A one-dimensional complex A₂B₂C with contact forces

The real line holds two bosons A of mass 1 and charge −1, two bosons B of mass 4 and charge −1 and one particle C of mass 5 and charge 6. H = Σpᵢ²/2mᵢ + Σgᵢⱼδ(xᵢ − xⱼ) over ten pairs (ħ = 1), with the charges' products g(AA) = 1, g(AB) = 1, g(AC) = −6, g(BB) = 1 and g(BC) = −6. Is A₂B₂C stable, and where is the bottom E of its spectrum?

Decimal bounds, including those on the margin of stability, are rounded outwards (lower ones down, upper ones up). Percentages come from the printed bounds.

A pair of reduced mass μ has the cusp exp(−κ|x|), with κ = −μg: κ(AA) = −1 × 1/2 = −1/2, κ(AB) = −1 × 4/5 = −4/5, κ(AC) = 6 × 5/6 = 5, κ(BB) = −1 × 2 = −2 and κ(BC) = 6 × 20/9 = 40/3. So AC is bound at −½ × 5 × 6 = −15 and BC is bound at −½ × 40/3 × 6 = −40.

Hall–Post: the internal kinetic energy is the sum of the pairs' relative ones with weights (mᵢ + mⱼ)/15, and each weight divides that pair's energy. Dropping the AA, AB and BB repulsion leaves E ≥ −2 × 15/(2/5) − 2 × 40/(3/5) = −625/3 ≥ −208.3334.

Barta: E is at least the least Hψ/ψ of any positive ψ. The product ψ of the ten cusps cancels every δ, and decays in each gap at the rate a = Σκ of the pairs spanning it. With vᵢ = −∂ᵢ ln ψ/mᵢ, the 16 orderings up to reflection have
ordering | a | v | Hψ/ψ = −Σ½mv² | probability
AABBC | 29/10, 34/5, 296/15, 110/3 | −29/10, −39/10, −97/30, −127/30, 22/3 | −36541/180 | 0.0410
AABCB | 29/10, 34/5, 296/15, 146/15 | −29/10, −39/10, −97/30, 2, 73/30 | −9821/180 | 0.1545
AACBB | 29/10, 34/5, 352/15, 146/15 | −29/10, −39/10, −10/3, 103/30, 73/30 | −13501/180 | 0.1299
ABABC | 29/10, 427/30, 296/15, 110/3 | −29/10, −17/6, −11/2, −127/30, 22/3 | −37021/180 | 0.0196
ABACB | 29/10, 427/30, 296/15, 146/15 | −29/10, −17/6, −11/2, 2, 73/30 | −10301/180 | 0.0738
ABBAC | 29/10, 427/30, 887/30, 110/3 | −29/10, −17/6, −23/6, −71/10, 22/3 | −188369/900 | 0.0131
ABBCA | 29/10, 427/30, 887/30, 29/10 | −29/10, −17/6, −23/6, 16/3, 29/10 | −112469/900 | 0.1654
ABCAB | 29/10, 427/30, 427/30, 146/15 | −29/10, −17/6, 0, 9/2, 73/30 | −7601/180 | 0.1024
ABCBA | 29/10, 427/30, 427/30, 29/10 | −29/10, −17/6, 0, 17/6, 29/10 | −36469/900 | 0.1718
ACABB | 29/10, 887/30, 352/15, 146/15 | −29/10, −16/3, 61/10, 103/30, 73/30 | −23281/180 | 0.0299
ACBAB | 29/10, 887/30, 427/30, 146/15 | −29/10, −16/3, 23/6, 9/2, 73/30 | −22801/180 | 0.0493
BAABC | 146/15, 427/30, 296/15, 110/3 | −73/30, −9/2, −11/2, −127/30, 22/3 | −186641/900 | 0.0058
BAACB | 146/15, 427/30, 296/15, 146/15 | −73/30, −9/2, −11/2, 2, 73/30 | −53041/900 | 0.0220
BABAC | 146/15, 427/30, 887/30, 110/3 | −73/30, −9/2, −23/6, −71/10, 22/3 | −37981/180 | 0.0039
BACAB | 146/15, 427/30, 427/30, 146/15 | −73/30, −9/2, 0, 9/2, 73/30 | −39541/900 | 0.0152
BBAAC | 146/15, 352/15, 887/30, 110/3 | −73/30, −103/30, −61/10, −71/10, 22/3 | −38461/180 | 0.0024
The least value, in BBAAC, proves E ≥ −38461/180 ≥ −213.6723. The probabilities go as 1/Πa, halved for ABCBA and BACAB with no separate mirror image, and averaging with their unrounded values gives E ≤ −84.0586.

The v need not be a gradient. Squaring ∂ᵢ + mᵢvᵢ proves E ≥ −max Σ½mv² whenever the separation speeds of two neighbours, before and after their exchange, add up to at least −2g: −2 for AA, −2 for AB, 12 for AC, −2 for BB and 12 for BC. The optimum rounds to this, with v reversed and negated in mirror images.
ordering | v | Σ½mv²
AABBC | −1.87, −2.87, −2.04, −3.04, 5.01 | 95.42355
AABCB | −3.53, −4.53, −3.91, 0.87, 4.82 | 95.42415
AACBB | −4.12, −5.12, −3.43, 3.79, 2.79 | 95.30305
ABABC | −1.91, −1.88, −4.71, −2.66, 4.95 | 95.39235
ABACB | −3.32, −3.34, −5.96, 0.56, 4.95 | 95.3722
ABBAC | −1.62, −1.46, −2.46, −6.51, 4.75 | 95.2749
ABBCA | −2.71, −2.42, −3.42, 4.21, 4.95 | 95.33915
ABCAB | −4.33, −4.5, 0.3, 5.78, 3.78 | 95.38045
ABCBA | −4.37, −4.37, 0, 4.37, 4.37 | 95.4845
ACABB | −5.12, −3.97, 6.34, 2.83, 1.83 | 95.32285
ACBAB | −5.07, −4.15, 3.05, 4.56, 2.27 | 95.2163
BAABC | −1.61, −3.64, −4.64, −2.48, 4.92 | 95.3906
BAACB | −2.85, −4.83, −5.83, 0.4, 5 | 95.3039
BABAC | −1.33, −3.49, −2.17, −6.33, 4.75 | 95.48635
BACAB | −3.94, −5.77, 0, 5.77, 3.94 | 95.3873
BBAAC | −0.93, −1.93, −5.25, −6.25, 4.6 | 95.3921
In ABBCA, for instance, AB has 0.29 − 2.29 = −2 with BABCA, BB has 2 × (−1) = −2, BC has 7.63 + 4.37 = 12 with ABCBA and CA has 0.74 + 11.26 = 12 with ABBAC. Hence E ≥ −95.48635.

For an upper bound, let the rate in a gap depend freely on the two groups that it separates: a = 3.7 for A–AB₂C, 13.4 for B–A₂BC, 31.1 for C–A₂B₂, 8 for A₂–B₂C, 17.2 for AB–ABC, 27.9 for AC–AB₂, 24.7 for B₂–A₂C and 21.2 for BC–A₂B.
ordering | probability, rounded to sum to 1 | v | Σ½mv² | contacts Σga
AABBC | 0.0622 | −3.7, −4.3, −3.3, −2.475, 6.22 | 146.8 | 3.7 + 8 + 21.2 − 186.6 = −153.7
AABCB | 0.1443 | −3.7, −4.3, −3.3, 1.56, 3.35 | 66.40 | 3.7 + 8 − 127.2 − 80.4 = −195.9
AACBB | 0.1238 | −3.7, −4.3, −3.34, 2.825, 3.35 | 82.39 | 3.7 − 48 − 148.2 + 13.4 = −179.1
ABABC | 0.0289 | −3.7, −3.375, −4, −2.475, 6.22 | 146.6 | 3.7 + 17.2 + 21.2 − 186.6 = −144.5
ABACB | 0.0671 | −3.7, −3.375, −4, 1.56, 3.35 | 66.16 | 3.7 + 17.2 − 127.2 − 80.4 = −186.7
ABBAC | 0.0220 | −3.7, −3.375, −2.675, −3.2, 6.22 | 145.8 | 3.7 + 17.2 + 27.9 − 186.6 = −137.8
ABBCA | 0.1846 | −3.7, −3.375, −2.675, 4.84, 3.7 | 109.3 | 3.7 + 17.2 − 167.4 − 22.2 = −168.7
ABCAB | 0.0827 | −3.7, −3.375, 0, 3.8, 3.35 | 59.29 | 3.7 − 103.2 − 103.2 + 13.4 = −189.3
ABCBA | 0.1497 | −3.7, −3.375, 0, 3.375, 3.7 | 59.25 | 3.7 − 103.2 − 103.2 + 3.7 = −199
ACABB | 0.0355 | −3.7, −4.84, 3.2, 2.825, 3.35 | 108.9 | −22.2 − 167.4 + 24.7 + 13.4 = −151.5
ACBAB | 0.0510 | −3.7, −4.84, 2.675, 3.8, 3.35 | 109.4 | −22.2 − 167.4 + 17.2 + 13.4 = −159
BAABC | 0.0080 | −3.35, −3.8, −4, −2.475, 6.22 | 146.6 | 13.4 + 17.2 + 21.2 − 186.6 = −134.8
BAACB | 0.0185 | −3.35, −3.8, −4, 1.56, 3.35 | 66.19 | 13.4 + 17.2 − 127.2 − 80.4 = −177
BABAC | 0.0061 | −3.35, −3.8, −2.675, −3.2, 6.22 | 145.8 | 13.4 + 17.2 + 27.9 − 186.6 = −128.1
BACAB | 0.0114 | −3.35, −3.8, 0, 3.8, 3.35 | 59.33 | 13.4 − 103.2 − 103.2 + 13.4 = −179.6
BBAAC | 0.0042 | −3.35, −2.825, −3.2, −3.2, 6.22 | 145.4 | 13.4 + 24.7 + 27.9 − 186.6 = −120.6
The unrounded entries give E ≤ −88.7334, and sums of 3, 8 and 24 such functions, with identical particles told apart and then symmetrized, give −89.2379, −90.5047 and −90.9204 (3.5 s).

Against E ≤ −90.9204, relative gaps are 129% for Hall–Post, 135% for Barta and 4.9% for the unrounded v, whose bound is −95.3698 (50 ms). Dropping the AA repulsion lowers that to −97.194. Dropping the AB repulsion lowers that to −107.877. Dropping the BB repulsion lowers that to −101.516. Uncertified, the optimum's multipliers (and the trial state) give probability 0.188 (0.187) to ABBCA, 0.124 (0.141) to AABCB and 0.112 (0.139) to ABCBA, the trial state's three likeliest orderings, while ⟨δ⟩ is 1.65 (1.77) for AA, 2.66 (2.89) for AB, 4.18 (3.93) for AC, 5.42 (6.57) for BB and 13.19 (12.87) for BC.

The same bound on the fragments gives thresholds of at least −87.6359 for A + AB₂C, at least −78.1283 for A₂ + B₂C, at least −62.7618 for B + A₂BC, at least −52.4009 for AB + ABC, −40 for BC + A₂B, at least −27.8818 for B₂ + A₂C, −15 for AC + AB₂ and 0 for C + A₂B₂. So A₂B₂C is stable, by at least 3.2845, or about 3.6% of |E|.